Casimir inequalities for a spin-(½, 1, 1, 1) Heisenberg strip with four sites, one square and two pentagons per cell

Each cell n ∈ ℤ has spins aₙ, bₙ, cₙ and dₙ of lengths ½, 1, 1 and 1 (ħ = 1), and

H = Σₙ [aₙ·bₙ + aₙ·cₙ + aₙ·dₙ + cₙ·aₙ₊₁ + dₙ·aₙ₊₁ + bₙ·bₙ₊₁].

Bound the ground-state energy per cell, e, in exact rationals by adding angular momenta.

Bounds are rounded outwards (lower ones down, upper ones up), but a fraction's decimal after ≈ is rounded to the nearest. The gap and percentages come from the printed bounds, and the one after “at most” is rounded up.

Averaged over n, let x = ⟨aₙ·bₙ⟩, y = ⟨aₙ·cₙ + aₙ·dₙ + cₙ·aₙ₊₁ + dₙ·aₙ₊₁⟩/4 and z = ⟨bₙ·bₙ₊₁⟩, so that e = x + 4y + z. A block here is two groups of spins, with one coupling inside each and one between them. The pairs in a group of total length A add up to [A(A + 1) − Σs(s + 1)]/2, and groups of lengths A ≥ B have a scalar product in [−B(A + 1), AB]. A block's lowest level, averaged over its images under the lattice's symmetries, is a linear inequality on the means, and a linear program combines these.

Single bonds give x ≥ −1, y ≥ −1 and z ≥ −2, so e ≥ −1 − 4 − 2 = −7.

Blocks of three spins:
- a₁·(b₁ + c₁) ≥ −½×(2 + 1), so x + y ≥ −3/2 (the last optimum had −2).
- a₂·(c₁ + d₁) ≥ −½×(2 + 1), so y ≥ −3/4 (was −1).
- b₂·(b₁ + b₃) ≥ −1×(2 + 1), so z ≥ −3/2 (was −2).
Then e = (x + y) + 3y + z ≥ −3/2 − 9/4 − 3/2 = −21/4 = −5.25. An optimal point is x = −3/4, y = −3/4, z = −3/2.

Blocks of four spins:
- a₁·(b₁ + c₁ + d₁) ≥ −½×(3 + 1), so x + 2y ≥ −2 (was −9/4).
- b₂·(b₁ + a₂ + b₃) ≥ −1×(5/2 + 1), so x + 2z ≥ −7/2 (was −15/4).
- a₂·(c₁ + d₁ + c₂) ≥ −½×(3 + 1), so y ≥ −2/3 (was −3/4).
Then e = (1/2)(x + 2y) + (1/2)(x + 2z) + 3y ≥ −1 − 7/4 − 2 = −19/4 = −4.75. An optimal point is x = −2/3, y = −2/3, z = −17/12.

Blocks of five spins:
- a₂·(c₁ + d₁ + b₂ + c₂) ≥ −½×(4 + 1), so x + 3y ≥ −5/2 (was −8/3).
- a₂·(c₁ + d₁ + c₂ + d₂) ≥ −½×(4 + 1), so y ≥ −5/8 (was −2/3).
Then e = (1/2)(x + 3y) + (1/2)(x + 2z) + (5/2)y ≥ −5/4 − 7/4 − 25/16 = −73/16 = −4.5625. An optimal point is x = −5/8, y = −5/8, z = −23/16.

Blocks of six spins:
- a₂·(c₁ + d₁ + b₂ + c₂ + d₂) ≥ −½×(5 + 1), so x + 4y ≥ −3 (was −25/8).
Then e = (1/2)(x + 4y) + (1/2)(x + 2z) + 2y ≥ −3/2 − 7/4 − 5/4 = −9/2 = −4.5. An optimal point is x = −1/2, y = −5/8, z = −3/2.

Bring in the uncoupled p = ⟨bₙ·cₙ + bₙ·dₙ + cₙ·bₙ₊₁ + dₙ·bₙ₊₁⟩/4, q = ⟨cₙ·dₙ⟩, r = ⟨cₙ·dₙ₊₁ + dₙ·cₙ₊₁⟩/2 and t = ⟨cₙ·cₙ₊₁ + dₙ·dₙ₊₁⟩/2, which must cancel in the end:
- With c₁ + d₁ + b₂ + c₂ + d₂ of length 0, 1, 2, 3, 4 or 5, 10 a₂·(c₁ + d₁ + b₂ + c₂ + d₂) + c₁·d₁ + c₁·b₂ + c₁·c₂ + c₁·d₂ + d₁·b₂ + d₁·c₂ + d₁·d₂ + b₂·c₂ + b₂·d₂ + c₂·d₂ is at least −5, −14, −17, −19, −20 or −20, so 5x + 20y + 2p + q + r + t ≥ −10.
- With b₁ + b₂ of length 0, 1 or 2, −c₁·(b₁ + b₂) + b₁·b₂ is at least 0 − 2 = −2, −1 − 1 = −2 or −2 + 1 = −1, so z − 2p ≥ −2.
- c₁·d₁ ≤ 1×1, so q ≤ 1.
- d₁·c₂ ≤ 1×1, so r ≤ 1.
- c₁·c₂ ≤ 1×1, so t ≤ 1.
Then e = (1/5)(5x + 20y + 2p + q + r + t) + (4/5)z + (1/5)(z − 2p) − (1/5)q − (1/5)r − (1/5)t ≥ −2 − 6/5 − 2/5 − 1/5 − 1/5 − 1/5 = −21/5 = −4.2. An optimal point is x = −1/2, y = −11/20, z = −3/2, p = 1/4, q = 1, r = 1, t = 1.

All two-group blocks of up to six among nine consecutive spins (ordered a₁, b₁, c₁, d₁, a₂, …), with 16 unknowns, stay at −21/5. The uncoupled p, q, r and t were picked with hindsight, by trying subsets of the means in this program's certificate.

From above, take products of blocks in which two groups at full length are coupled to their least total spin. The projection theorem gives the moments, and a bond between blocks has their product. Periods of 1 and 2 cells were searched.
- Single spins, repeated every two cells: point a₁, a₂, b₂ up and b₁, c₁, d₁, c₂, d₂ down. Then x = (−1/2 + 1/2)/2 = 0, y = −1/2 and z = −1, so e ≤ −3.
- Pairs: nothing lower was found.
- Up to five spins, repeated every two cells: couple c₁ + d₁ + c₂ + d₂ (spin 4) with a₂ to total spin 7/2, pointing down, so that, for example, ⟨c₁·a₂⟩ = −5/8, ⟨cᶻ₁⟩ = −35/36 and ⟨aᶻ₂⟩ = 7/18; point a₁, b₂ up and b₁ down. Then x = (−1/2 + 7/18)/2 = −1/18, y = (−4×5/8 − 4×35/72)/8 = −5/9 and z = −1, so e ≤ −59/18 ≈ −3.2778.

Numerically, locally translation-invariant density matrices on 8 spins certify e ≥ −4.548 (0.9 s for the best cluster tried), and a matrix-product state of bond dimension 32 certifies e ≤ −3.937 (2 s). The gap between the rational bounds −21/5 and −59/18 is 0.922, about 23% of |e| ≈ 3.937. By the numerical bounds, the rational lower bound's own error is at most 29% of that gap.

The matrix-product state has x = −0.144, y = −0.605, z = −1.372, p = 0.047, q = 1.000, r = 0.951 and t = 0.951 (uncertified). Its excess over −21/5, which includes its own error, is the sum of each inequality's slack times its multiplier:

inequality | slack | multiplier | product
5x + 20y + 2p + q + r + t ≥ −10 | 0.176 | 1/5 | 0.035
z ≥ −3/2 | 0.128 | 4/5 | 0.102
z − 2p ≥ −2 | 0.534 | 1/5 | 0.107
q ≤ 1 | 0.000 | 1/5 | 0.000
r ≤ 1 | 0.049 | 1/5 | 0.010
t ≤ 1 | 0.049 | 1/5 | 0.010

These products, from the rounded means, add up to 0.264.